Classical spins with compass terms on the fcc lattice, with J₁ and K₂

The infinite fcc lattice consists of the integer points (x, y, z) with x + y + z even, with metric R² = x² + y² + z². Each site has a classical unit vector S in three dimensions, and each pair of class 1 has the energy J₁ S·S′ and each pair of class 2 has the energy K₂(n·S)(n·S′). For the separation (x, y, z) from S to S′, n is the shortest integer vector along it.

class | R² | example | pairs per site
1 | 2 | (0,0,0) to (1,1,0) | 6
2 | 4 | (0,0,0) to (2,0,0) | 3

Bound the ground-state energy per site, E₀, for (J₁, K₂) = (1, −2), (−3, 2), (2, 1) and (2, −1).

Lower bounds given as decimals are rounded down. Gaps come from the printed bounds.

The Luttinger–Tisza method relaxes |S| = 1 on every site to ⟨|S|²⟩ = 1 on average. The energy is then a quadratic form in Fourier modes, so E₀ ≥ min λ(k), where λ is the lowest eigenvalue of Λ = ½ Σ M e^(ik·r), summed over the separations r, with M the matrix of a bond S·MS′. Here k·r = ux + vy + wz. The nonzero upper entries are
Λ(x,x) = 2J₁(cos u cos v + cos u cos w + cos v cos w) + K₂ cos 2u
Λ(y,y) = 2J₁(cos u cos v + cos u cos w + cos v cos w) + K₂ cos 2v
Λ(z,z) = 2J₁(cos u cos v + cos u cos w + cos v cos w) + K₂ cos 2w

Symmetric points of the zone, with some exact eigenvalues, are:
k₁ = (0°, 0°, 0°): 6J₁ + K₂ (×3)
k₂ = (180°, 0°, 0°): K₂ − 2J₁ (×3)
k₃ = (180°, 90°, 0°): −2J₁ − K₂, K₂ − 2J₁ (×2)
k₄ = (90°, 90°, 90°): −K₂ (×3)

For (1, −2), the largest singular value of M is 1 in class 1 and 2 in class 2, so term by term E₀ ≥ −6·1 − 3·2 = −12.
In floating point, λ = 4, −4, −4, 2 at the symmetric points. The least found is −4, at k₂ and k₃. A grid of N steps along each reciprocal period misses at most B(2π/N)²/8, where B sums bounds on Λ's second derivatives in those phases. With B = 15, the grids N = 8, 64, 512 (refined only where needed, in interval arithmetic) each have the least λ = −4, and so prove E₀ ≥ −5.2, −4.019, −4.0003, in 6 s.
Collinear spins with periods (1,0,1), (1,0,−1), (0,2,0), pointing along [0,−1,0] at (0,0,0); [0,1,0] at (1,1,0), have energies per site, coupling by coupling, of (−2, −2) and E = −4. So −4.0003 ≤ E₀ ≤ −4. Relative to the size of the upper bound, the gaps were 200% (terms) and 0.0075% (Luttinger–Tisza, all from the grid and rounding).

For (−3, 2), the largest singular value of M is 3 in class 1 and 2 in class 2, so term by term E₀ ≥ −6·3 − 3·2 = −24.
Here λ = −16, 8, 4, −2 at the symmetric points. The least found is −16, at k₁. With B = 33, the grids N = 8, 64, 8192 each have the least λ = −16, and so prove E₀ ≥ −18.6, −16.040, −16.0001, in 0.1 s.
Parallel spins along (0,−1,0) have energies (−18, 2) and E = −16. So −16.0001 ≤ E₀ ≤ −16. The gaps were 50% (terms) and 0.00063% (Luttinger–Tisza, all from the grid and rounding).

For (2, 1), the largest singular value of M is 2 in class 1 and 1 in class 2, so term by term E₀ ≥ −6·2 − 3·1 = −15.
Here λ = 13, −3, −5, −1 at the symmetric points. The least found is −5, at k₃. With B = 21, the grids N = 8, 64, 8192 each have the least λ = −5, and so prove E₀ ≥ −6.7, −5.026, −5.0001, in 0.5 s.
Collinear spins with periods (2,0,0), (0,2,0), (1,1,2), pointing along [0,0,1] at (0,0,0), (0,1,1); [0,0,−1] at (1,1,0), (1,0,1), have energies (−4, −1) and E = −5. So −5.0001 ≤ E₀ ≤ −5. The gaps were 200% (terms) and 0.0020% (Luttinger–Tisza, all from the grid and rounding).

For (2, −1), the largest singular value of M is 2 in class 1 and 1 in class 2, so term by term E₀ ≥ −6·2 − 3·1 = −15.
Here λ = 11, −5, −5, 1 at the symmetric points. The least found is −5, at k₂ and k₃. With B = 21, the grids N = 8, 64, 512 each have the least λ = −5, and so prove E₀ ≥ −6.7, −5.026, −5.0004, in 6 s.
Collinear spins with periods (1,0,1), (1,0,−1), (0,2,0), pointing along [0,0,1] at (0,0,0); [0,0,−1] at (1,1,0), have energies (−4, −1) and E = −5. So −5.0004 ≤ E₀ ≤ −5. The gaps were 200% (terms) and 0.0080% (Luttinger–Tisza, all from the grid and rounding).